Moment hierarchy for the spin-1/2 anisotropic XY model on a modulated triangular lattice, J = (0.5, −1, 0.2, 1), η = 0.5

Spins 1/2 with Pauli matrices X, Y, Z sit on an infinite triangular lattice with a periodic pattern of couplings. Its 2D cell has two sites (A, B), and B(0,1) is B shifted by (0,1) cells. Each cell's six bonds form four symmetry classes:
class 1, J₁ = 0.5: A–B, A–B(0,1) (making chains)
class 2, J₂ = −1: B–B(0,1) (making chains)
class 3, J₃ = 0.2: A–B(−1,0), A–B(−1,1) (making chains)
class 4, J₄ = 1: A–A(0,1) (making chains)
H = Σ J (XᵢXⱼ + η YᵢYⱼ) counts each bond once, with η = 0.5. Bound the ground-state energy per site, e.

Bounds and proved ranges are rounded outwards (lower ends down, upper ends up). Gaps and percentages come from the printed numbers.

Let x₁, x₂, x₃, x₄ be the means of ⟨XX⟩ over each class and y₁, y₂, y₃, y₄ those of ⟨YY⟩ over each class. Then e = 0.5 x₁ − 0.5 x₂ + 0.2 x₃ + 0.5 x₄ + 0.25 y₁ − 0.25 y₂ + 0.1 y₃ + 0.25 y₄. One bond splits into blocks with ZZ = −1 and 1, with levels −0.75, 0.75, −0.25, 0.25 in class 1; −1.5, 1.5, −0.5, 0.5 in classes 2 and 4; −0.3, 0.3, −0.1, 0.1 in class 3. Term by term, e ≥ −0.75 − 1.5 − 0.3 = −2.5500.

Any state bounds e from above. These repeat a unit along the given cell vectors, perhaps with commuting or disjoint gates on top, so that interval arithmetic can evaluate them on the infinite lattice.
optimized unit | repeated by | e ≤
four unentangled spins | (1,0) (0,2) | −1 + 10⁻⁶
four spins with 12 commuting gates exp(−iθSᶻSᶻ), one a bond, in local axes | (1,0) (0,2) | −1.0673
one 14-site cluster | (2,−1) (1,3) | −1.0639
one 14-site cluster joined by two 4-site gates | (2,−1) (1,3) | −1.0723

The matrix ⟨P†Q⟩ over any list of operators is positive semidefinite in every state. A ground state averaged over symmetries keeps its energy, so entries can be equated under translations and 2 point operations, and many vanish or coincide by spin symmetries and time reversal. Optimizing over the remaining entries, or moments, is a semidefinite program, whose dual certificate is verified in interval arithmetic. Lists are centred on A and B, with 1 included, and reach is the sum of an operator's sites' distances from the centre, in bonds. For example, with A, B, B(−1,0), A(0,1) as sites 0 to 3, the matrix's real part includes
P \ Q | X₀ | X₁ | X₂ | iZ₀Y₂ | iZ₀Y₃
X₀ | 1 | x₁ | x₃ | y₃ | y₄
X₁ | x₁ | 1 | ⟨X₁X₂⟩ | 0 | 0
X₂ | x₃ | ⟨X₁X₂⟩ | 1 | −⟨Z₀Z₂⟩ | 0
iZ₀Y₂ | y₃ | 0 | −⟨Z₀Z₂⟩ | 1 | ⟨Y₂Y₃⟩
iZ₀Y₃ | y₄ | 0 | 0 | ⟨Y₂Y₃⟩ | 1

rung | operators added (how many at each centre) | moments | e ≥ | relative gap to −1.0723 | seconds
1 | X, Y, Z to reach 1 (21+21); H's own bond strings to reach 1 (12+12) | 36 | −1.2580 | 17% | <0.1
2 | X, Y, Z to reach 3 (111+111); H's own bond strings to reach 3 (60+60) | 696 | −1.2055 | 12% | 0.2
3 | other Pauli strings on bonds to reach 2 (84+84) | 1280 | −1.1544 | 7.7% | 0.8
4 | X, Y, Z to reach 8 (651+651); H's own bond strings to reach 4 (84+84); other Pauli strings on bonds to reach 3 (210+210) | 4142 | −1.1442 | 6.7% | 38

Starting from rung 3's −1.1544, each group of operators is either dropped or extended by one shell, and the extensions' gains were used to choose rung 4:
operators | e ≥ if dropped | next reach (how many) | moments | e ≥ if extended
X, Y, Z | −1.1879 | 4 (183+183) | 1424 | −1.1518
H's own bond strings | −1.1998 | 4 (84+84) | 1636 | −1.1544
other Pauli strings on bonds | −1.2055 | 3 (210+210) | 2682 | −1.1519
Dropping other Pauli strings on bonds costs most, 0.0511 or 62% of that rung's gap.

Rung 4 raises the −2.5500 found by hand to −1.1442, with a separate certificate that isn't printed. So −1.1442 ≤ e ≤ −1.0723, which is 0.0723 to 0.1442 below the unentangled state's −1. Diagonalizing 16 sites with periods (2,0) (0,4) gives an uncertified −1.1251. Minimizing and maximizing a mean under rung 3 and e ≤ −1.0723 bounds it too.
symmetry-averaged mean | rung 4, uncertified | best trial state | proved range
x₁ | −0.127 | −0.138 | −0.422 to 0.079
x₂ | 0.898 | 0.947 | ≥ 0.515
x₃ | −0.129 | −0.135 | not run
x₄ | −0.728 | −0.665 | not run
y₁ | −0.071 | −0.041 | not run
y₂ | 0.350 | 0.216 | not run
y₃ | −0.048 | −0.004 | not run
y₄ | −0.528 | −0.423 | −0.870 to 0.021
XX on A–A(1,0) (2 steps) | 0.018 | not run | −0.994 to 0.994
XX on A–B(0,−1) (2 steps) | −0.119 | not run | −0.469 to 0.154
XX on A–B(1,0) (3 steps) | −0.111 | not run | −0.485 to 0.417
XX on A–B(−2,0) (3 steps) | −0.111 | not run | not run
XX on A–A(2,0) (4 steps) | 0.020 | not run | not run

At other values of η, rung 3 and a state with commuting gates, its repeating unit and angles chosen afresh for each row, give these bounds, beside some of the rung's uncertified means:
η | e ≥ | e ≤ | relative gap | y₁ | y₂ | y₃ | y₄ | XX on A–A(1,0)
−0.1 | −1.0089 | −1.0028 | 0.61% | 0.03 | −0.08 | 0.02 | 0.23 | 0.001
0.1 | −1.0086 | −1.0028 | 0.58% | −0.02 | 0.08 | −0.01 | −0.23 | 0.001
0.3 | −1.0654 | −1.0252 | 3.9% | −0.05 | 0.23 | −0.03 | −0.47 | 0.004
0.7 | −1.2653 | −1.1252 | 12% | −0.09 | 0.49 | −0.07 | −0.59 | 0.01
0.9 | −1.3949 | −1.2142 | 15% | −0.12 | 0.61 | −0.10 | −0.62 | 0.01
1.3 | −1.7006 | −1.4942 | 14% | −0.14 | 0.78 | −0.14 | −0.66 | 0.002